Raising a lower bound a few operators at a time: 6 electrons in 5 orbitals of H₂ beside the allyl anion, 2.45 Å apart

H₂ beside the allyl anion, stacked in parallel 2.45 Å apart (atoms 1 to 2 are the first one's). Bond lengths in Å: H1–H2 0.78; C3–C4, C4–C5 1.37. We keep 6 electrons in 5 delocalized RHF/cc-pVDZ orbitals, named by their main parts, and freeze the other 20. Filled in the mean field: 1 = s(H1) + s(H2), 2 = p(C3) + p(C4) + p(C5), 3 = p(C3) − p(C5). Empty: 4 = p(C3) − p(C4) + p(C5), 5 = s(H1) − s(H2).

Let a_p and b_p remove an up and a down electron from orbital p, and E_pq = a_p†a_q + b_p†b_q. Then H = Σ h_pq E_pq + ½ Σ (pq|rs) (E_pq E_rs − δ_qr E_ps) is defined by these rounded integrals, with h_pq = h_qp and (pq|rs) = (qp|rs) = (rs|pq). Any others are set to zero. That can drop small repulsion integrals. With that and the rounding, this H is only a model of the active space. Energies are in millihartree.
h11 = −1843, h22 = −1557, h33 = −1324, h44 = −1197, h55 = −1151, h12 = 20, h14 = 25, h24 = 90, h35 = −25
(11|11) = 603, (11|22) = 238, (11|33) = 211, (11|44) = 214, (11|55) = 585, (22|22) = 372, (22|33) = 329, (22|44) = 403, (22|55) = 232, (33|33) = 342, (33|44) = 344, (33|55) = 211, (44|44) = 468, (44|55) = 207, (55|55) = 613
(12|12) = 32, (13|13) = 9, (14|14) = 4, (15|15) = 146, (23|23) = 93, (24|24) = 89, (25|25) = 13, (34|34) = 77, (35|35) = 14, (45|45) = 4
(11|12) = −90, (11|24) = −14, (11|35) = 48, (22|12) = 33, (22|14) = −10, (22|24) = −41, (22|35) = −21, (33|12) = 30, (33|14) = 4, (33|24) = 27, (33|35) = −27, (44|12) = 46, (44|14) = −16, (44|24) = −67, (44|35) = −28, (55|12) = −87, (55|24) = −8, (55|35) = 51
(12|14) = −3, (12|24) = −7, (12|35) = −16, (13|15) = 21, (13|23) = 22, (13|25) = −9, (13|34) = 19, (13|45) = −4, (14|24) = 19, (15|23) = 7, (15|25) = −36, (15|34) = 7, (23|25) = −19, (23|34) = 79, (23|45) = −18, (24|35) = −8, (25|34) = −18, (25|45) = 3, (34|45) = −17

E₀ is the lowest energy of this finite-basis H for N↑ = 3 up and N↓ = 3 down electrons. Write u_p = a_p†a_p and d_p = b_p†b_p for the occupations. ⟨H⟩ is linear in the moments, the expectation values of normal-ordered products, which make up the reduced density matrices (RDMs). As H is real, we can take the state to be real, so that a product and its adjoint have the same moment. We also average every state over exchanging up and down, so that ⟨d1⟩ = ⟨u1⟩ and so on. Minimizing ⟨H⟩ over all values of the moments that meet a chosen set of necessary conditions is a semidefinite program, and gives a lower bound (the variational 2-RDM method, or bootstrap).

The N-representability conditions that we impose are:
- Sum rules: ⟨(N↑ − 3)X⟩ = ⟨(N↓ − 3)X⟩ = 0, where X is 1, a_p†a_q or b_p†b_q.
- Box bounds: a product of occupations has a moment between 0 and 1, and any other moment is within ±0.5.
- ⟨A†A⟩ ≥ 0 for each single operator A that is a product of one or two creators or annihilators.
- The square O†O has ⟨O†O⟩ ≥ 0 for every real combination O of the operators in a chosen basis, so that their moment matrix ⟨A†B⟩ is positive semidefinite. It has a block for each way of changing N↑ and N↓, up to exchanging them: a†a (with b†b and 1), a†b, aa, ba, a†a†, a†b†, a and a†. Complete blocks give the P (pair), Q (hole pair) and G (particle–hole) conditions.

This H is small enough to diagonalize, so we do that first. To make a trial state, we take the main kets of the exact lowest state, and optimize and round their amplitudes. This trial state, which we don't normalize, gives an upper bound. In its kets, pq creates the singlet pair a_p†b_q† + a_q†b_p†, and pp creates a_p†b_p†.
ψ = 100|11 22 33⟩ − 10|11 22 44⟩ − 10|22 33 55⟩ − 9|11 33 44⟩ − 3|12 33 55⟩ − 2|11 23 45⟩ − 2|11 24 33⟩ + 2|12 33 44⟩ − |11 24 35⟩ + |22 44 55⟩ + |33 44 55⟩
Its energy is U ≈ −5321.640, and its correlation energy, counted from its first ket, is 35. The orbitals hold 1.98, 1.98, 1.98, 0.04 and 0.02 electrons. By the gap we mean U minus the lower bound, and by a gain or loss a rise or fall of the lower bound. We also solve with complete blocks beforehand, and use that bound and E₀ to judge our progress and decide when to stop.

We start with the operators that act only within orbitals {1, 5}, {2, 4} or {3}:
Complete blocks: a, a†
Block a†a: 1, u1, a1†a5, u2, a2†a4, u3, a4†a2, u4, a5†a1, u5, d1, b1†b5, d2, b2†b4, d3, b4†b2, d4, b5†b1, d5
Block a†b: a1†b1, a1†b5, a2†b2, a2†b4, a3†b3, a4†b2, a4†b4, a5†b1, a5†b5
Block aa: a5a1, a4a2
Block ba: b1a1, b5a1, b2a2, b4a2, b3a3, b2a4, b4a4, b1a5, b5a5
Block a†a†: a1†a5†, a2†a4†
Block a†b†: a1†b1†, a1†b5†, a2†b2†, a2†b4†, a3†b3†, a4†b2†, a4†b4†, a5†b1†, a5†b5†
The bound is then −7695.

At each step we look for single operators or small groups that would rule out the current minimizer, and shortlist them, mainly by cheap estimates that use ψ. We try each candidate by solving again, and keep the one that raises the bound most per operator. Those that we show or work through are picked afterwards: the winner, and a sample that favours large gains and violations. Choices are made before rounding, and ties or very near ties are broken arbitrarily. Gains, losses and computed bounds follow from the rounded gaps, so a very small gain or loss shows as zero. Moments, matrix entries, weights and other diagnostics are each rounded from unrounded values, so they can disagree in the last digits, or show as zero when small. Numbers are computed in floating point unless they are called proved. Proved bounds are rounded outwards, and the windows between them come from the printed numbers, as do percentages. By the minimizer we mean the optimal moments, taken near their analytic centre if they aren't unique.

The dual solution is a certificate: it writes ⟨H⟩ as the bound plus nonnegative terms, such as weighted squares. A term's slack is its value in ψ, so the slacks add up to the gap and show where the bound, or ψ, falls short. In a tight certificate, an operator's square can therefore have a large weight only if the operator nearly annihilates ψ. A certificate's split into squares isn't unique, so squares that we quote in different places can come from different splits.

Step 1. The gap is 2373. We try 31 candidates, and show 14.
Terms with most slack, taking at most one from each block: 480(0.5 − ⟨d1a1†a2⟩) has 241; 468(0.5 − ⟨d5a1†a2⟩) has 233.
(a) The minimizer has ⟨d2a1†a2⟩ = −0.5 (0.00 in ψ; coefficient 132 in ⟨H⟩, counting every term with this moment), ⟨d1a1†a2⟩ = 0.5 (0.00 in ψ; coefficient −360 in ⟨H⟩), ⟨u1⟩ = 0.97, ⟨u2⟩ = 0.98 and ⟨u1u2⟩ = 0.97. For O = a1†a2 − 0.7 d1 + 0.7 d2,
⟨O†O⟩ = [⟨u2⟩ − ⟨u1u2⟩] + 0.49⟨u1⟩ + 0.49⟨u2⟩ − 1.4⟨d1a1†a2⟩ + 1.4⟨d2a1†a2⟩ − 0.98⟨u1u2⟩ = 0.01 + 0.48 + 0.48 − 0.70 − 0.70 − 0.95 = −1.38, against 0.03 in ψ.
Adding a1†a2 would constrain ⟨d1a1†a2⟩, ⟨d5a1†a2⟩, ⟨u5a1†a2⟩, ⟨u4a1†a2⟩ and 4 more, whose box-bound terms have slack 241 + 233 + 117 + 38 + 66 = 695. It gains 706.
(b) The minimizer has ⟨a1†b4†b2a2⟩ = 0.5 (0.00 in ψ; coefficient −28 in ⟨H⟩), ⟨u4⟩ = 0.04 and ⟨u2u4⟩ = 0.03. For O = a2†a4 − b1†b2,
⟨O†O⟩ = [⟨u4⟩ − ⟨u2u4⟩] + [⟨u2⟩ − ⟨u1u2⟩] − 2⟨a1†b4†b2a2⟩ = 0.01 + 0.01 − 1.00 = −0.98, against 0.02 in ψ.
Adding b1†b2 would constrain ⟨d1a1†a2⟩, ⟨d5a1†a2⟩, ⟨u5a1†a2⟩, ⟨u4a1†a2⟩ and 4 more, whose box-bound terms have slack 241 + 233 + 117 + 38 + 66 = 695. It gains 706.
(c) The minimizer has ⟨d1a3†a5⟩ = −0.5 (0.00 in ψ; coefficient 192 in ⟨H⟩), ⟨d2a3†a5⟩ = 0.5 (0.00 in ψ; coefficient −84 in ⟨H⟩), ⟨u5⟩ = 0.03 and ⟨u3u5⟩ = 0.02. For O = b3†b5 + 0.7 u1 − 0.7 u2,
⟨O†O⟩ = [⟨u5⟩ − ⟨u3u5⟩] + 0.49⟨u1⟩ + 0.49⟨u2⟩ + 1.4⟨d1a3†a5⟩ − 1.4⟨d2a3†a5⟩ − 0.98⟨u1u2⟩ = 0.01 + 0.48 + 0.48 − 0.70 − 0.70 − 0.95 = −1.38, against 0.01 in ψ.
Adding b3†b5 would constrain ⟨d5a3†a5⟩, ⟨d1a3†a5⟩, ⟨u1a3†a5⟩, ⟨d4a3†a5⟩ and 7 more, whose box-bound terms have slack 111 + 105 + 58 + 47 + 167 = 488. It gains 507.
Gains from other candidates: a2†a1 → 705; a3†a5 → 507; b2†b1 → 705; b5†b3 → 450; a1†b2 → 432; a1†b3 and a3†b2 → 287; a2†b5 → 267; b5a3 → 322; b3a5 → 322; a2†b1† → 435; a5†b3† → 328.
We keep a1†a2. Since a1†a2 puts an electron into the nearly full s(H1) + s(H2), it nearly annihilates ψ, and its square averages to only 0.011 there. The new certificate has a1†a2 in the square of d1 + 0.97 d5 − 0.89 a1†a2 − 0.16 u4 − 1.4 + …, with weight 270, and its cross terms with a1†a2 supply 76 of the coefficient 108 of ⟨u4a1†a2⟩ in ⟨H⟩.

In tables, O combines the new operators, and perhaps some already in the basis, so that its square has a negative average at the minimizer.

Step 2. The gap is 1667. We try 30 candidates, and show 11.
Slack in each block or other part of the certificate, leaving out any that rounds to zero: box bounds 1633, a†a 6, a†b 1, ba 2, a†b† 3, a 12, a† 10.
The off-diagonal moments that lower the minimizer's energy most, relative to ψ, are ⟨d5a3†a5⟩ = −0.5 (0.00 in ψ; coefficient 204 in ⟨H⟩), ⟨d1a3†a5⟩ = −0.5 (0.00 in ψ; coefficient 192 in ⟨H⟩), ⟨a1†b5†b2a5⟩ = 0.5 (0.00 in ψ; coefficient −144 in ⟨H⟩) and ⟨a1†b2†b5a5⟩ = 0.5 (0.03 in ψ; coefficient −144 in ⟨H⟩).
The minimizer has ⟨a2†b4†b3a5⟩ = 0.5 (0.00 in ψ; coefficient −72 in ⟨H⟩), ⟨u2⟩ = 0.99, ⟨u3⟩ = 0.97, ⟨u4⟩ = 0.03, ⟨u5⟩ = 0.03, ⟨u2d4⟩ = 0.02 and ⟨u3d5⟩ = 0.02. For O = a2†b4† − a5†b3†,
⟨O†O⟩ = [1 − ⟨u2⟩ − ⟨u4⟩ + ⟨u2d4⟩] + [1 − ⟨u3⟩ − ⟨u5⟩ + ⟨u3d5⟩] − 2⟨a2†b4†b3a5⟩ = 0.00 + 0.02 − 1.00 = −0.98, against 0.01 in ψ.
Adding a5†b3† would constrain ⟨d5a3†a5⟩, ⟨d3a3†a5⟩, ⟨a1†b1†b5a3⟩, ⟨a2†b2†b5a3⟩ and 3 more, whose box-bound terms have slack 113 + 43 + 42 + 38 + 106 = 342. It gains 326.
Other candidates:
add | O | ⟨O†O⟩ | in ψ | gain
a1†a3 | a1†a3 − a1†a5 | −1.3 | 0.02 | 145
a3†a5 | a3†a5 + 0.7 a2†a4 − 0.7 b2†b4 | −1.4 | 0.01 | 519
a5†a3 | a5†a3 + 0.8 u1 − 0.8 d2 − 0.8 b2†b4 + 0.8 d5 | −2.2 | 1.0 | 497
b3†b5 | b3†b5 − 0.7 a2†a4 + 0.7 b2†b4 | −1.4 | 0.01 | 537
b5†b3 | b5†b3 − 0.8 u2 − 0.8 a2†a4 + 0.8 u5 + 0.8 d1 | −2.2 | 1.0 | 478
a1†b3 | a1†b3 − a1†b5 | −1.3 | 0.02 | 205
a1†b3, a3†b2 | a1†b3 − a1†b5 − 0.9 a3†b2 | −3.1 | 0.03 | 289
a3†b5 | a1†b1 − a3†b5 | −1.0 | <0.01 | 313
a5†b3 | a5†b5 − 0.8 a3†b3 − 0.7 a5†b3 | −1.0 | 0.48 | 304
b3a5 | b3a5 − 0.7 b4a4 + 0.7 b5a5 | −1.4 | 0.03 | 320
We keep b3†b5, which moves an electron from s(H1) − s(H2) to p(C3) − p(C5). Since b3†b5 puts an electron into the nearly full p(C3) − p(C5), it nearly annihilates ψ, and its square averages to only 0.0003 there. The new certificate has b3†b5 in the square of b3†b5 + 0.67 u5 + 0.65 u1 − 0.14 a1†a2 + …, with weight 231, and its cross terms with b3†b5 supply all of the coefficient −64 of ⟨a1†b5†b3a2⟩ in ⟨H⟩.

Step 3. The gap is 1130. We try 30 candidates, and show 9.
Off the diagonal, the energy is lowered most by ⟨a1†b5†b2a5⟩ = 0.5 (0.00 in ψ; coefficient −144 in ⟨H⟩), ⟨a1†b2†b5a5⟩ = 0.5 (0.03 in ψ; coefficient −144 in ⟨H⟩) and ⟨a1†a3†a5a2⟩ = 0.5 (0.00 in ψ; coefficient −92 in ⟨H⟩).
The minimizer has ⟨a1†b4†b2a4⟩ = −0.5 (0.00 in ψ; coefficient 76 in ⟨H⟩), ⟨u1⟩ = 0.98, ⟨u2⟩ = 0.99, ⟨u4⟩ = 0.03, ⟨u1d4⟩ = 0.01 and ⟨u2d4⟩ = 0.02. For O = a1†b4† + a4†b2†,
⟨O†O⟩ = [1 − ⟨u1⟩ − ⟨u4⟩ + ⟨u1d4⟩] + [1 − ⟨u2⟩ − ⟨u4⟩ + ⟨u2d4⟩] + 2⟨a1†b4†b2a4⟩ = 0.00 + 0.00 − 1.00 = −1.00, against 0.01 in ψ.
Adding a1†b4† would constrain ⟨a1†b4†b3a3⟩, ⟨a1†b4†b2a4⟩ and ⟨d4a1†a4⟩, whose box-bound terms have slack 38 + 38 + 32 = 108. It gains 105.
Other candidates:
add | O | ⟨O†O⟩ | in ψ | gain
a1†a4 | a1†a4 − 0.7 u3 + 0.7 d3 | −1.4 | <0.01 | 160
b1†b4 | b1†b4 + 0.7 u3 − 0.7 d3 | −1.4 | <0.01 | 167
b2†b5 | a1†a5 − b2†b5 | −1.0 | 0.01 | 136
a1†b2 | a1†b2 − a3†b3 | −1.0 | 0.01 | 172
b5a3 | b4a2 − b5a3 | −1.0 | 0.02 | 177
a2†b1† | a2†b1† − a2†b4† | −1.1 | <0.01 | 170
a3†b5† | a2†b4† − a3†b5† | −1.0 | 0.01 | 185
a5†b3† | a2†b4† − a5†b3† | −1.0 | 0.01 | 185
We keep a3†b5†, which puts a pair into p(C3) − p(C5) and s(H1) − s(H2).

Step 4. The gap is 945. We try 31 candidates, and show 8.
(a) The minimizer has ⟨a1†b5†b2a5⟩ = 0.5 (0.00 in ψ; coefficient −144 in ⟨H⟩), ⟨a1†b3†b5a2⟩ = 0.5 (0.00 in ψ; coefficient −64 in ⟨H⟩), ⟨a1†b3†b1a5⟩ = −0.5 (0.00 in ψ; coefficient 84 in ⟨H⟩), ⟨u1d3⟩ = 0.98, ⟨u1d5⟩ = 0.00 and ⟨u2d5⟩ = 0.02. For O = b5a2 − b1a5 − 0.6 b3a1,
⟨O†O⟩ = ⟨u2d5⟩ + ⟨u1d5⟩ + 0.36⟨u1d3⟩ − 2⟨a1†b5†b2a5⟩ − 1.2⟨a1†b3†b5a2⟩ + 1.2⟨a1†b3†b1a5⟩ = 0.02 + 0.00 + 0.35 − 1.00 − 0.60 − 0.60 = −1.83, against 0.36 in ψ.
Adding b3a1 and b5a2 would constrain ⟨a1†b5†b2a5⟩, ⟨a1†b3†b1a5⟩ and ⟨a1†b3†b5a2⟩, whose box-bound terms have slack 72 + 42 + 32 = 146. They gain 131, and separately they gain 35 and 71.
(b) The minimizer has ⟨d2a1†a4⟩ = 0.5 (0.00 in ψ; coefficient −40 in ⟨H⟩), ⟨u1⟩ = 0.98, ⟨u2⟩ = 0.99, ⟨u4⟩ = 0.02, ⟨u1d2⟩ = 0.97, ⟨u2d4⟩ = 0.02 and ⟨a1†a4⟩ = −0.05. For O = a1†b2† − a4†b2†,
⟨O†O⟩ = [1 − ⟨u1⟩ − ⟨u2⟩ + ⟨u1d2⟩] + [1 − ⟨u2⟩ − ⟨u4⟩ + ⟨u2d4⟩] − 2[⟨d2a1†a4⟩ − ⟨a1†a4⟩] = 0.00 + 0.01 − 1.10 = −1.09, against less than 0.01 in ψ.
Adding a1†b2† would constrain ⟨a1†b2†b5a5⟩, ⟨a1†b2†b3a3⟩, ⟨a1†b2†b4a4⟩, ⟨d2a1†a4⟩ and ⟨a1†b2†b5a3⟩, whose box-bound terms have slack 68 + 44 + 37 + 20 + 18 = 187. It gains 188.
Gains from other candidates: a1†a4 → 160; a3†a2 → 92; a3†a4, b3†b1 and b3†b4 → 167; b1†b4 → 168; a3†b5 → 176; b1a4 → 96.
We keep a1†b2†.

Step 5. The gap is 757. We try 31 candidates, and show 11.
Terms with most slack: 144(0.5 − ⟨a1†b5†b2a5⟩) has 72; 92(0.5 − ⟨a1†a3†a5a2⟩) has 46.
(a) The minimizer has ⟨u5a1†a4⟩ = −0.5 (0.00 in ψ; coefficient 0 in ⟨H⟩), ⟨d4a1†a4⟩ = 0.5 (0.00 in ψ; coefficient −64 in ⟨H⟩), ⟨u4⟩ = 0.03, ⟨u5⟩ = 0.02, ⟨u1u4⟩ = 0.01 and ⟨u4d5⟩ = 0.02. For O = b1†b4 − 0.7 u4 + 0.7 d5,
⟨O†O⟩ = [⟨u4⟩ − ⟨u1u4⟩] + 0.49⟨u4⟩ + 0.49⟨u5⟩ − 1.4⟨d4a1†a4⟩ + 1.4⟨u5a1†a4⟩ − 0.98⟨u4d5⟩ = 0.02 + 0.01 + 0.01 − 0.70 − 0.70 − 0.02 = −1.38, against 0.01 in ψ.
Adding b1†b4 would constrain ⟨a1†b4†b2a4⟩, ⟨d4a1†a4⟩, ⟨u5a1†a4⟩, ⟨u3a1†a4⟩ and 2 more, whose box-bound terms have slack 38 + 32 + 15 + 15 + 16 = 116. It gains 116.
(b) The minimizer has ⟨a2†b3†b2a5⟩ = 0.5 (0.00 in ψ; coefficient −76 in ⟨H⟩), ⟨u2⟩ = 0.99, ⟨u2d2⟩ = 0.98 and ⟨u3d5⟩ = 0.01. For O = a2†b2 + a3†b5,
⟨O†O⟩ = [⟨u2⟩ − ⟨u2d2⟩] + [⟨u5⟩ − ⟨u3d5⟩] − 2⟨a2†b3†b2a5⟩ = 0.01 + 0.01 − 1.00 = −0.98, against less than 0.01 in ψ.
Adding a3†b5 would constrain ⟨a1†b3†b1a5⟩, ⟨a2†b3†b2a5⟩, ⟨a2†b5†b4a3⟩, ⟨a2†b3†b4a5⟩ and ⟨a3†b4†b5a4⟩, whose box-bound terms have slack 42 + 38 + 36 + 35 + 34 = 185. It gains 177.
(c) The minimizer has ⟨a1†b4†b2a4⟩ = −0.5 (0.00 in ψ; coefficient 76 in ⟨H⟩), ⟨u1d2⟩ = 0.98 and ⟨u4d4⟩ = 0.02. For O = a1†b2 − a4†b4,
⟨O†O⟩ = [⟨u2⟩ − ⟨u1d2⟩] + [⟨u4⟩ − ⟨u4d4⟩] + 2⟨a1†b4†b2a4⟩ = 0.01 + 0.01 − 1.00 = −0.98, against 0.01 in ψ.
Adding a1†b2 would constrain ⟨a1†b5†b2a5⟩, ⟨a1†b3†b2a3⟩ and ⟨a1†b4†b2a4⟩, whose box-bound terms have slack 72 + 44 + 38 = 154. It gains 153.
Gains from other candidates: a1†b4 → 71; a2†b1 → 155; a5†b3 → 133; b5a2 → 71; b1a3 and b2a5 → 131; b1a4 → 95; a2†b5† and a3†b2† → 129; a4†b1† → 117.
We keep a3†b5, which moves an electron from s(H1) − s(H2) to p(C3) − p(C5) and flips its spin.

Step 6. The gap is 580. We try 31 candidates, and show 6.
Slack by part: box bounds 558, single operators 3, a†a 7, a†b 5, a†b† 7.
Off the diagonal, the energy is lowered most by ⟨a1†b5†b2a5⟩ = 0.5 (0.00 in ψ; coefficient −144 in ⟨H⟩), ⟨a1†a3†a5a2⟩ = 0.5 (0.00 in ψ; coefficient −92 in ⟨H⟩), ⟨a1†b3†b2a3⟩ = −0.5 (0.00 in ψ; coefficient 88 in ⟨H⟩) and ⟨a1†b4†b3a3⟩ = −0.5 (0.00 in ψ; coefficient 76 in ⟨H⟩).
add | O | ⟨O†O⟩ | in ψ | gain
a1†a4 | a1†a4 − 0.7 u3 + 0.7 d3 | −1.4 | <0.01 | 109
b1†b4 | b1†b4 + 0.7 u3 − 0.7 d3 | −1.4 | <0.01 | 117
b2†b1 | b2†b1 − b3†b5 | −1.0 | 0.01 | 48
a1†b2 | a1†b2 − a3†b3 | −1.0 | 0.01 | 172
a2†b1 | a2†b1 − a3†b3 | −1.0 | 0.01 | 169
a4†b1† | a3†b5† + a4†b1† | −1.0 | 0.02 | 119
We keep a1†b2. The new certificate has a1†b2 in the square of a1†b1 − 0.94 a1†b2 − 0.73 a5†b5 + 0.45 a3†b3 + …, with weight 106, and its cross terms with a1†b2 supply all of the coefficient −144 of ⟨a1†b5†b2a5⟩ in ⟨H⟩.

Step 7. The gap is 408. We try 31 candidates, and show 14.
(a) The minimizer has ⟨a1†a3†a5a2⟩ = 0.5 (0.00 in ψ; coefficient −92 in ⟨H⟩), ⟨a1†b3†b2a5⟩ = −0.5 (0.00 in ψ; coefficient 28 in ⟨H⟩), ⟨u3⟩ = 0.98, ⟨u5⟩ = 0.03, ⟨u1u5⟩ = 0.01, ⟨u2u3⟩ = 0.96 and ⟨a1†b5†b1a5⟩ = 0.00. For O = a2†a3 + 0.7 a1†a5 + 0.7 b1†b5,
⟨O†O⟩ = [⟨u3⟩ − ⟨u2u3⟩] + 0.98[⟨u5⟩ − ⟨u1u5⟩] − 1.4⟨a1†a3†a5a2⟩ + 1.4⟨a1†b3†b2a5⟩ + 0.98⟨a1†b5†b1a5⟩ = 0.02 + 0.02 − 0.70 − 0.70 + 0.00 = −1.36, against 0.02 in ψ.
Adding a2†a3 would constrain ⟨a1†a3†a5a2⟩, ⟨a1†a2†a5a3⟩, ⟨a1†b3†b2a5⟩ and ⟨a1†b2†b3a5⟩, whose box-bound terms have slack 46 + 32 + 14 + 14 = 106. It gains 98.
(b) The minimizer has ⟨a1†b4†b3a5⟩ = −0.5 (0.00 in ψ; coefficient 28 in ⟨H⟩), ⟨u1⟩ = 0.98, ⟨u4⟩ = 0.03, ⟨u1d4⟩ = 0.01 and ⟨u3d5⟩ = 0.01. For O = a3†b5† + a4†b1†,
⟨O†O⟩ = [1 − ⟨u3⟩ − ⟨u5⟩ + ⟨u3d5⟩] + [1 − ⟨u1⟩ − ⟨u4⟩ + ⟨u1d4⟩] + 2⟨a1†b4†b3a5⟩ = 0.00 + 0.00 − 1.00 = −1.00, against 0.02 in ψ.
Adding a4†b1† would constrain ⟨a1†b4†b3a3⟩, ⟨d4a1†a4⟩ and ⟨a1†b4†b3a5⟩, whose box-bound terms have slack 38 + 32 + 14 = 84. It gains 81.
(c) The minimizer has ⟨d4a1†a4⟩ = 0.5 (0.00 in ψ; coefficient −64 in ⟨H⟩) and ⟨u4d4⟩ = 0.03. For O = a1†b4 + a4†b4,
⟨O†O⟩ = [⟨u4⟩ − ⟨u1d4⟩] + [⟨u4⟩ − ⟨u4d4⟩] − 2⟨d4a1†a4⟩ = 0.02 + 0.00 − 1.00 = −0.98, against less than 0.01 in ψ.
Adding a1†b4 would constrain ⟨a1†b3†b4a3⟩, ⟨d4a1†a4⟩ and ⟨a1†b5†b4a3⟩, whose box-bound terms have slack 38 + 32 + 8 = 78. It gains 78.
Gains from other candidates: a1†a4 → 71; a3†a2 → 89; a4†a3 → 30; a5†a3 → 42; b1†b4 → 79; b2†b3 → 98; b3†b2 → 89; b3†b4 → 59; a1†b3, a3†b1 and a3†b4 → 53; b1a4 → 58; a1†a3†, a2†a5† and a3†a4† → 85.
We keep a2†a3.

Step 8. The gap is 310. We try 31 candidates, and show 10.
Slack by part: box bounds 280, single operators 2, a†a 15, a†b 5, ba 1, a†b† 7.
Terms with most slack: 76(0.5 + ⟨a1†b4†b3a3⟩) has 38; 76(0.5 + ⟨a1†b3†b4a3⟩) has 38.
(a) The minimizer has ⟨d3a1†a4⟩ = −0.5 (0.00 in ψ; coefficient 16 in ⟨H⟩), ⟨u3a1†a4⟩ = 0.5 (0.00 in ψ; coefficient −60 in ⟨H⟩), ⟨u3⟩ = 0.98, ⟨u4⟩ = 0.04, ⟨u1u4⟩ = 0.02 and ⟨u3d3⟩ = 0.97. For O = b1†b4 + 0.7 u3 − 0.7 d3,
⟨O†O⟩ = [⟨u4⟩ − ⟨u1u4⟩] + 0.98⟨u3⟩ + 1.4⟨d3a1†a4⟩ − 1.4⟨u3a1†a4⟩ − 0.98⟨u3d3⟩ = 0.02 + 0.96 − 0.70 − 0.70 − 0.95 = −1.37, against less than 0.01 in ψ.
Adding b1†b4 would constrain ⟨d4a1†a4⟩, ⟨u3a1†a4⟩, ⟨u5a1†a4⟩, ⟨d3a1†a4⟩ and ⟨a1†a5†a4a3⟩, whose box-bound terms have slack 32 + 16 + 14 + 8 + 8 = 78. It gains 79.
(b) The minimizer has ⟨a1†b4†b3a5⟩ = −0.5 (0.00 in ψ; coefficient 28 in ⟨H⟩), ⟨u1⟩ = 0.98, ⟨u5⟩ = 0.03, ⟨u1d4⟩ = 0.02 and ⟨u3d5⟩ = 0.01. For O = a3†b5† + a4†b1†,
⟨O†O⟩ = [1 − ⟨u3⟩ − ⟨u5⟩ + ⟨u3d5⟩] + [1 − ⟨u1⟩ − ⟨u4⟩ + ⟨u1d4⟩] + 2⟨a1†b4†b3a5⟩ = 0.00 + 0.00 − 1.00 = −1.00, against 0.02 in ψ.
Adding a4†b1† would constrain ⟨a1†b4†b3a3⟩, ⟨d4a1†a4⟩ and ⟨a1†b4†b3a5⟩, whose box-bound terms have slack 38 + 32 + 14 = 84. It gains 82.
(c) For O = a1†a4 − 0.7 u3 + 0.7 d3,
⟨O†O⟩ = [⟨u4⟩ − ⟨u1u4⟩] + 0.98⟨u3⟩ − 1.4⟨u3a1†a4⟩ + 1.4⟨d3a1†a4⟩ − 0.98⟨u3d3⟩ = 0.02 + 0.96 − 0.70 − 0.70 − 0.95 = −1.37, against less than 0.01 in ψ.
Adding a1†a4 would constrain ⟨d4a1†a4⟩, ⟨u3a1†a4⟩, ⟨u5a1†a4⟩ and ⟨d3a1†a4⟩, whose box-bound terms have slack 32 + 16 + 14 + 8 = 70. It gains 71.
Gains from other candidates: a4†a3 → 31; b4†b1 → 75; b4†b5 → 25; a1†b4 → 78; b4a1 → 56; b4a1, b5a3 and b3a5 → 79; a1†b4† → 76.
We keep a4†b1†.

Step 9. The gap is 228.3. We try 30 candidates, and show 13.
Slack by part: box bounds 196, a†a 14, a†b 5, a†b† 13.
Terms with most slack: 76(0.5 + ⟨a1†b3†b4a3⟩) has 38; 64(0.5 − ⟨a1†b3†b5a2⟩) has 32; 58(0.5 − ⟨u3a1†a4⟩) has 29.
(a) The minimizer has ⟨d3a1†a4⟩ = −0.5 (0.00 in ψ; coefficient 16 in ⟨H⟩), ⟨u3a1†a4⟩ = 0.5 (0.00 in ψ; coefficient −60 in ⟨H⟩), ⟨u3⟩ = 0.97, ⟨u4⟩ = 0.04, ⟨u1u4⟩ = 0.02 and ⟨u3d3⟩ = 0.97. For O = b1†b4 + 0.7 u3 − 0.7 d3,
⟨O†O⟩ = [⟨u4⟩ − ⟨u1u4⟩] + 0.98⟨u3⟩ + 1.4⟨d3a1†a4⟩ − 1.4⟨u3a1†a4⟩ − 0.98⟨u3d3⟩ = 0.02 + 0.95 − 0.70 − 0.70 − 0.95 = −1.38, against less than 0.01 in ψ.
Adding b1†b4 would constrain ⟨u3a1†a4⟩, ⟨d3a1†a4⟩, ⟨a1†a5†a4a3⟩ and ⟨u5a1†a4⟩, whose box-bound terms have slack 29 + 8 + 8 + 1 = 46. It gains 49.4.
(b) The minimizer has ⟨a1†a5†a3a2⟩ = 0.5 (0.00 in ψ; coefficient −28 in ⟨H⟩), ⟨u1⟩ = 0.97, ⟨u2⟩ = 0.98, ⟨u5⟩ = 0.04, ⟨u1u5⟩ = 0.01 and ⟨u2u3⟩ = 0.95. For O = a1†a5† − a2†a3†,
⟨O†O⟩ = [1 − ⟨u1⟩ − ⟨u5⟩ + ⟨u1u5⟩] + [1 − ⟨u2⟩ − ⟨u3⟩ + ⟨u2u3⟩] − 2⟨a1†a5†a3a2⟩ = 0.00 + 0.00 − 1.00 = −1.00, against less than 0.01 in ψ.
Adding a2†a3† would constrain ⟨a1†a5†a3a2⟩, whose box-bound term has slack 14. It gains 14.0.
Gains from other candidates: a1†a4 → 41.4; a3†a4 → 47.3; a4†a1 → 36.2; b4†b1 → 48.8; a1†b4 → 48.7; a2†b3 → 31.5; a2†b3, a3†b1 and a3†b4 → 46.9; a4†b1 → 45.4; a3a1, a4a3 and a5a4 → 42.1; a1†b3†, a3†b1† and a4†b3† → 53.0; a3†b4† → 7.9.
We keep b1†b4.

Step 10. The gap is 178.9. We try 29 candidates, and show 8.
(a) The minimizer has ⟨a1†b3†b4a3⟩ = −0.5 (0.00 in ψ; coefficient 76 in ⟨H⟩), ⟨u1⟩ = 0.98, ⟨u3⟩ = 0.98, ⟨u1d4⟩ = 0.02 and ⟨u3d3⟩ = 0.97. For O = a3†b3 − 0.4 a4†b1,
⟨O†O⟩ = [⟨u3⟩ − ⟨u3d3⟩] + 0.16[⟨u1⟩ − ⟨u1d4⟩] + 0.8⟨a1†b3†b4a3⟩ = 0.01 + 0.15 − 0.40 = −0.24, against 0.16 in ψ.
Adding a4†b1 would constrain ⟨a1†b3†b4a3⟩ and ⟨a1†b3†b4a5⟩, whose box-bound terms have slack 38 + 14 = 52. It gains 43.7.
(b) The minimizer has ⟨a1†a4†a5a3⟩ = 0.5 (0.00 in ψ; coefficient −44 in ⟨H⟩), ⟨u4⟩ = 0.04, ⟨u5⟩ = 0.03, ⟨u1u5⟩ = 0.01 and ⟨u3u4⟩ = 0.02. For O = b1†b5 + b3†b4,
⟨O†O⟩ = [⟨u5⟩ − ⟨u1u5⟩] + [⟨u4⟩ − ⟨u3u4⟩] − 2⟨a1†a4†a5a3⟩ = 0.02 + 0.02 − 1.00 = −0.96, against 0.02 in ψ.
Adding b3†b4 would constrain ⟨a1†a4†a5a3⟩, ⟨a1†a3†a5a4⟩ and ⟨a1†b3†b4a5⟩, whose box-bound terms have slack 22 + 14 + 14 = 50. It gains 48.9.
(c) The minimizer has ⟨a1†a5†a3a2⟩ = 0.5 (0.00 in ψ; coefficient −28 in ⟨H⟩), ⟨u2⟩ = 0.98 and ⟨u2u3⟩ = 0.96. For O = a1†a5† − a2†a3†,
⟨O†O⟩ = [1 − ⟨u1⟩ − ⟨u5⟩ + ⟨u1u5⟩] + [1 − ⟨u2⟩ − ⟨u3⟩ + ⟨u2u3⟩] − 2⟨a1†a5†a3a2⟩ = 0.00 + 0.00 − 1.00 = −1.00, against less than 0.01 in ψ.
Adding a2†a3† would constrain ⟨a1†a5†a3a2⟩, whose box-bound term has slack 14. It gains 14.0.
Gains from other candidates: a3†a4 → 47.1; b4†b3 → 28.1; b5†b3 → 41.9; a1†b4 → 46.0; a4†b3† → 8.0.
We keep b3†b4.

Step 11. The gap is 130.0. We try 30 candidates, and show 11.
Slack by part: box bounds 100, a†a 15, a†b 5, a†b† 10.
Terms with most slack: 76(0.5 + ⟨a1†b3†b4a3⟩) has 38; 64(0.5 − ⟨a1†b3†b5a2⟩) has 32.
(a) The minimizer has ⟨a1†b3†b4a3⟩ = −0.5 (0.00 in ψ; coefficient 76 in ⟨H⟩), ⟨u1⟩ = 0.98, ⟨u3⟩ = 0.97, ⟨u1d4⟩ = 0.02 and ⟨u3d3⟩ = 0.97. For O = a3†b3 − 0.4 a4†b1,
⟨O†O⟩ = [⟨u3⟩ − ⟨u3d3⟩] + 0.16[⟨u1⟩ − ⟨u1d4⟩] + 0.8⟨a1†b3†b4a3⟩ = 0.00 + 0.15 − 0.40 = −0.25, against 0.16 in ψ.
Adding a4†b1 would constrain ⟨a1†b3†b4a3⟩, whose box-bound term has slack 38. It gains 29.9.
(b) The minimizer has ⟨a1†b5†b4a3⟩ = 0.5 (0.00 in ψ; coefficient −16 in ⟨H⟩), ⟨u4⟩ = 0.04, ⟨u5⟩ = 0.03, ⟨u1d5⟩ = 0.01 and ⟨u3d4⟩ = 0.02. For O = a4†b3† − a5†b1†,
⟨O†O⟩ = [1 − ⟨u3⟩ − ⟨u4⟩ + ⟨u3d4⟩] + [1 − ⟨u1⟩ − ⟨u5⟩ + ⟨u1d5⟩] − 2⟨a1†b5†b4a3⟩ = 0.01 + 0.00 − 1.00 = −0.99, against less than 0.01 in ψ.
Adding a4†b3† would constrain ⟨a1†b5†b4a3⟩, whose box-bound term has slack 8. It gains 7.9.
(c) For O = a1†b4 − a3†b3,
⟨O†O⟩ = [⟨u4⟩ − ⟨u1d4⟩] + [⟨u3⟩ − ⟨u3d3⟩] + 2⟨a1†b3†b4a3⟩ = 0.02 + 0.00 − 1.00 = −0.98, against less than 0.01 in ψ.
Adding a1†b4 would constrain ⟨a1†b3†b4a3⟩ and ⟨a1†b5†b4a3⟩, whose box-bound terms have slack 38 + 8 = 46. It gains 46.1.
Gains from other candidates: a1†a3, a3†a1 and b4†b5 → 56.1; a3†a1 → 37.7; a3†a1, b4†b5 and b5†b4 → 55.8; a3a2 → 11.5; b4a3 → 7.8; a2†a3† → 14.0; a1†b4† → 8.0; a5†b3† → 8.3.
We keep a1†b4. The new certificate has a1†b4 in the square of a3†b3 − 0.98 a2†b4 − 0.64 a2†b2 − 0.24 a1†b4 + …, with weight 160, and its cross terms with a1†b4 supply all of the coefficient 76 of ⟨a1†b3†b4a3⟩ in ⟨H⟩.

Step 12. The gap is 83.9. We try 30 candidates, and show 7.
Slack by part: box bounds 54, a†a 15, a†b 5, ba 1, a†b† 9.
Terms with most slack: 64(0.5 − ⟨a1†b3†b5a2⟩) has 32; 28(0.5 − ⟨a1†a5†a3a2⟩) has 14.
(a) The minimizer has ⟨a1†b3†b5a2⟩ = 0.5 (0.00 in ψ; coefficient −64 in ⟨H⟩), ⟨u2⟩ = 0.98, ⟨u3⟩ = 0.97, ⟨u1u2⟩ = 0.96 and ⟨u3u5⟩ = 0.01. For O = a1†a2 − 0.4 b5†b3,
⟨O†O⟩ = [⟨u2⟩ − ⟨u1u2⟩] + 0.16[⟨u3⟩ − ⟨u3u5⟩] − 0.8⟨a1†b3†b5a2⟩ = 0.02 + 0.15 − 0.40 = −0.23, against 0.17 in ψ.
Adding b5†b3 would constrain ⟨a1†b3†b5a2⟩, whose box-bound term has slack 32. It gains 29.9.
(b) The minimizer has ⟨u5⟩ = 0.03, ⟨u1d5⟩ = 0.01 and ⟨u2d3⟩ = 0.95. For O = a1†b5 + a2†b3,
⟨O†O⟩ = [⟨u5⟩ − ⟨u1d5⟩] + [⟨u3⟩ − ⟨u2d3⟩] − 2⟨a1†b3†b5a2⟩ = 0.02 + 0.02 − 1.00 = −0.96, against 0.02 in ψ.
Adding a2†b3 would constrain ⟨a1†b3†b5a2⟩, whose box-bound term has slack 32. It gains 31.5.
(c) The minimizer has ⟨a1†b4†b5a3⟩ = 0.5 (0.00 in ψ; coefficient −16 in ⟨H⟩), ⟨u1⟩ = 0.98, ⟨u4⟩ = 0.04, ⟨u1d4⟩ = 0.02 and ⟨u3d5⟩ = 0.01. For O = a4†b1† − a5†b3†,
⟨O†O⟩ = [1 − ⟨u1⟩ − ⟨u4⟩ + ⟨u1d4⟩] + [1 − ⟨u3⟩ − ⟨u5⟩ + ⟨u3d5⟩] − 2⟨a1†b4†b5a3⟩ = 0.00 + 0.01 − 1.00 = −0.99, against 0.02 in ψ.
Adding a5†b3† would constrain ⟨a1†b4†b5a3⟩, whose box-bound term has slack 8. It gains 8.3.
Gains from other candidates: a2†a1 → 34.9; a3†a5, b2†b1 and b5†b3 → 49.8; a2†a3† → 14.0; a3†b1† and a5†b2† → 34.3.
We keep a2†a1.

Step 13. The gap is 49.0. We try 30 candidates, and show 8.
Terms with most slack: 28(0.5 − ⟨a1†a5†a3a2⟩) has 14; 16(0.5 − ⟨a1†b4†b5a3⟩) has 8; the square of a2†a3 + 0.42 b3†b4 + 0.29 a1†a5 + 0.15 a5†a1 + … with weight 214 has 7.
Off the diagonal, the energy is lowered most by ⟨a1†a5†a3a2⟩ = 0.5 (0.00 in ψ; coefficient −28 in ⟨H⟩), ⟨a1†a2†a5a3⟩ = 0.14 (0.00 in ψ; coefficient −64 in ⟨H⟩), ⟨a1†b4†b5a3⟩ = 0.5 (0.00 in ψ; coefficient −16 in ⟨H⟩) and ⟨a2†b3†b4a5⟩ = 0.13 (0.02 in ψ; coefficient −72 in ⟨H⟩).
add | O | ⟨O†O⟩ | in ψ | gain
a3†a2 | a1†a5 + a3†a2 | −0.23 | 0.021 | 5.1
a3†a5 | a1†a2 − a3†a5 | −1.0 | 0.01 | 15.2
a5†a3 | a2†a1 − 0.4 a5†a3 | −0.23 | 0.17 | 14.1
b1†b2 | b1†b2 − b3†b5 | −1.0 | 0.01 | 14.3
b3†b2 | b1†b5 + b3†b2 | −0.23 | 0.021 | 4.8
a3a2 | a5a1 − 0.4 a3a2 | −0.24 | 0.16 | 11.7
a2†a3† | a1†a5† − a2†a3† | −1.0 | <0.01 | 14.0
a5†b3† | a4†b1† − a5†b3† | −1.0 | 0.02 | 8.3
We keep a3†a5, which moves an electron from s(H1) − s(H2) to p(C3) − p(C5).

Steps 14 to 28, showing only what we keep:
step | gap | add | O | ⟨O†O⟩ | in ψ | gain
14 | 33.8 | a5†b3† | a4†b1† − a5†b3† | −1.0 | 0.02 | 8.5
15 | 25.26 | a3†a2 | a1†a5 + a3†a2 | −0.23 | 0.021 | 5.29
16 | 19.97 | a5†b3 | a2†b4 − 0.8 a1†b4 + 0.2 a5†b3 | −0.030 | 0.038 | 3.63
17 | 16.34 | a4†a3 | b3†b4 + 0.8 b1†b5 + 0.2 a4†a3 + 0.2 a5†a1 | −0.023 | 0.026 | 2.69
18 | 13.65 | b2†b5 | b2†b5 − b3†b4 − 0.2 a4†a3 − 0.1 a5†a1 | −0.024 | 0.012 | 3.01
19 | 10.64 | a5†a2 | b3†b4 + 0.7 b1†b5 + 0.1 a4†a3 + 0.1 a5†a1 − 0.1 a5†a2 | −0.0071 | 0.0046 | 1.30
20 | 9.34 | a4†a5 | a4†a5 − 0.8 b3†b4 | −0.031 | 0.018 | 0.88
21 | 8.46 | b5†b2 | b3†b4 + 0.1 a4†a3 − 0.1 b5†b2 | −0.0077 | 0.0084 | 1.08
22 | 7.38 | b5†b3 | a2†a4 − 0.6 a3†a5 − 0.11 b5†b3 + 0.1 b4†b2 | −0.0073 | 0.011 | 0.79
23 | 6.59 | a4†b1 | a2†b4 + 0.5 a1†b4 − 0.1 a4†b2 − 0.07 a4†b1 | −0.0028 | 0.0028 | 0.96
24 | 5.63 | a3†a4, b4†b3 | a3†a4 + b3†b4 + 0.1 a4†a3 − 0.1 a5†a2 + 0.1 b4†b3 − 0.1 b5†b2 | −0.0082 | 0.010 | 0.74
25 | 4.89 | a2†a5†, a3†a4† | a3†a4† − 0.6 a2†a5† | −0.0058 | 0.0022 | 0.67
26 | 4.22 | a2†b1† | a1†b1† − 0.4 a1†b2† − 0.4 a2†b1† + 0.14 a5†b5† | −0.0010 | 0.00054 | 0.25
27 | 3.97 | a3†a5† | a2†a4† − 0.7 a3†a5† | −0.0050 | 0.0035 | 0.34
28 | 3.63 | b2a1, b1a2 | b5a5 − 0.3 b4a4 + 0.1 b1a1 − 0.04 b2a1 − 0.04 b1a2 | −0.0022 | 0.0017 | 0.20

At step 28 we also tried adding many operators at once and pruning them, but got no better small group. With 31 operators added, the bound is −5325.07 and the gap is 3.43. We stop here to keep the program small.

If a square averages to −v at the minimizer, forcing it up to zero should raise the bound by about kv²/2, where k is its stiffness. A new operator often gains more than that, since it allows other squares too. One extra solve gives the stiffness of every square: 1/k = gᵀ(∇²Φ)⁻¹g, where g is the gradient of that average with respect to the independent moments, and Φ = −μ Σ log det is the interior-point solver's barrier, summed over the blocks and scalar inequalities, at the central path's point with μ = gap/200. These estimates can be a poor guide, so we leave them out at steps where box bounds account for much of the gap, and out of a step's table, or its set of worked examples, if that has an estimate far above the gap.

To judge what completing one block would gain, we can add up kv²/2 over the negative eigenvectors that it would have at the last minimizer:
block | lowest eigenvalue | Σ kv²/2 | gain
a†a | −0.0044 | 0.11 | 0.60
a†b | −0.0044 | 0.02 | 0.36
aa | 0.0006 | 0 | 0.00
ba | −0.0014 | <0.01 | 0.01
a†a† | −0.0024 | 0.13 | 0.18
a†b† | −0.0078 | 0.06 | 0.83
Completing every block, which gives all of P, Q and G, would leave a gap of 1.569. Adding the T1 and T2 conditions as well, ⟨O†O + OO†⟩ ≥ 0 for every cubic O, would leave 0.678.

To see which of the first 18 choices still matter, we take each out of the final basis in turn:
operators | gain when added | loss if removed now
a1†a2 | 706 | 22.20
b3†b5 | 537 | 8.63
a3†b5† | 185 | 0.05
a1†b2† | 188 | 0.39
a3†b5 | 177 | 66.4
a1†b2 | 172 | 62.3
a2†a3 | 98 | 1.47
a4†b1† | 82 | 46.8
b1†b4 | 49.4 | 7.95
b3†b4 | 48.9 | 2.54
a1†b4 | 46.1 | 14.12
a2†a1 | 34.9 | 6.73
a3†a5 | 15.2 | 14.53
a5†b3† | 8.5 | 8.12
a3†a2 | 5.29 | 7.12
a5†b3 | 3.63 | 0.55
a4†a3 | 2.69 | 1.20
b2†b5 | 3.01 | 1.99

Call an orbital full if it holds over 1.5 electrons in ψ, empty if under 0.5, and otherwise half-full. This is what the bound loses when a whole class of operators is taken out of the basis, leaving aside the constant and any linear operators:
takes electrons from | puts them into | operators | loss
full | full | 14 | 1166
empty | full | 14 | 377
full | empty | 13 | 101.3
empty | empty | 7 | 197.1
empty, full | – | 6 | 0.02
full, full | – | 5 | 0.43
empty, empty | – | 2 | 2.76
– | empty, full | 12 | 145.3
– | full, full | 5 | 262.6
– | empty, empty | 2 | 9.14

A cheaper search takes the candidate with the highest score per operator at each step, without trying the others. Let −v be the lowest eigenvalue that the candidate's block would have at the minimizer, and s the average in ψ of that eigenvector's square. From the same start, each score picks up to 13 operators, and stops sooner if it finds no candidate that fits. These are its picks, and the gap after each:
By the violation v: a3†a5 → 1866; a1†a4 → 1655; b2†b1 → 960; a3†b5† → 775; a3†b5 → 599; a2†a3 → 501; b3†b4 → 440; a1†b2 → 306; a1†b2† → 170.2; a1†b4† → 123.9; a1†b4 → 77.2; a2†b3† → 45.2; a2†a3† → 31.2.
By the relative violation v/(v + s): a3†a4† → 2365; a3†b4† → 2357; a1†a3† → 2249; a3†b1† → 2023; a2†b3† → 1930; a2†a3† → 1913; a1†b3† → 1871; a1†a2† → 1865; b5a4 → 1849; a2†b5† → 1444; a2†a5† → 1207; a5†b2† → 1153; a3†a2 → 1107.
By their product v²/(v + s): a3†a5 → 1866; a1†a4 → 1655; b2†b1 → 960; a3†b5† → 775; a3†b5 → 599; a2†b1 → 470; a3†a4 → 411; a1†b2† → 278.2; b3†b2 → 202.2; a2†b3† → 152.2; a1†b4† → 104.2; a1†b4 → 57.3; a2†a3† → 43.3.
The search above left 33.8 after 13 operators.

The sum-of-squares certificate for the conditions that we chose, rounded to rational numbers and verified in exact arithmetic, proves E₀ ≥ −5325.08. These are some of its main squares:
weight | operator | slack
663 | a1†b1† − 0.22 a1†b2† − 0.21 a2†b1† + 0.12 a5†b5† + … | 0.09
574 | u1 + 0.56 d5 + 0.52 u5 − 0.86 + … | 0.57
443 | a2†b4 − 0.32 a3†b3 + 0.29 a1†b4 + 0.28 a4†b4 + … | 0.16
250 | b1†b5 + 0.65 a1†a5 − 0.31 b2†b5 − 0.31 a3†a4 + … | 0.12
250 | a3†b3† + 0.36 a2†b2† + 0.14 a4†b4† + 0.1 a1†b2† + … | 0.19
175 | d5 + 0.78 d1 − 0.63 a2†a4 − 0.85 + … | 0.29
To see why a1†b1† and a5†b5† go together, note that a1†b1†|22 33 55⟩ = a5†b5†|11 22 33⟩. These kets have amplitudes −10 and 100 in ψ, so they cancel in a1†b1† + 0.1 a5†b5†. Its square averages to 0.00002 in ψ, against 0.010 for a1†b1† alone.
Note that u1|11 22 33⟩ = |11 22 33⟩. So this ket of ψ is annihilated by u1 − 1. Its square averages to 0.011 in ψ, against 1.0 for u1 alone.
Note that a3†b3†|11 22 44⟩ = a4†b4†|11 22 33⟩. These kets have amplitudes −10 and 100 in ψ, so they cancel in a3†b3† + 0.1 a4†b4†. Its square averages to 0.00002 in ψ, against 0.010 for a3†b3† alone.

With the trial state, we have proved −5325.08 ≤ E₀ ≤ −5321.64, a window of 3.44, or 10% of ψ's correlation energy. Our earlier diagonalization gave E₀ ≈ −5322.32, so the lower bound is off by 2.76 and the upper by 0.68.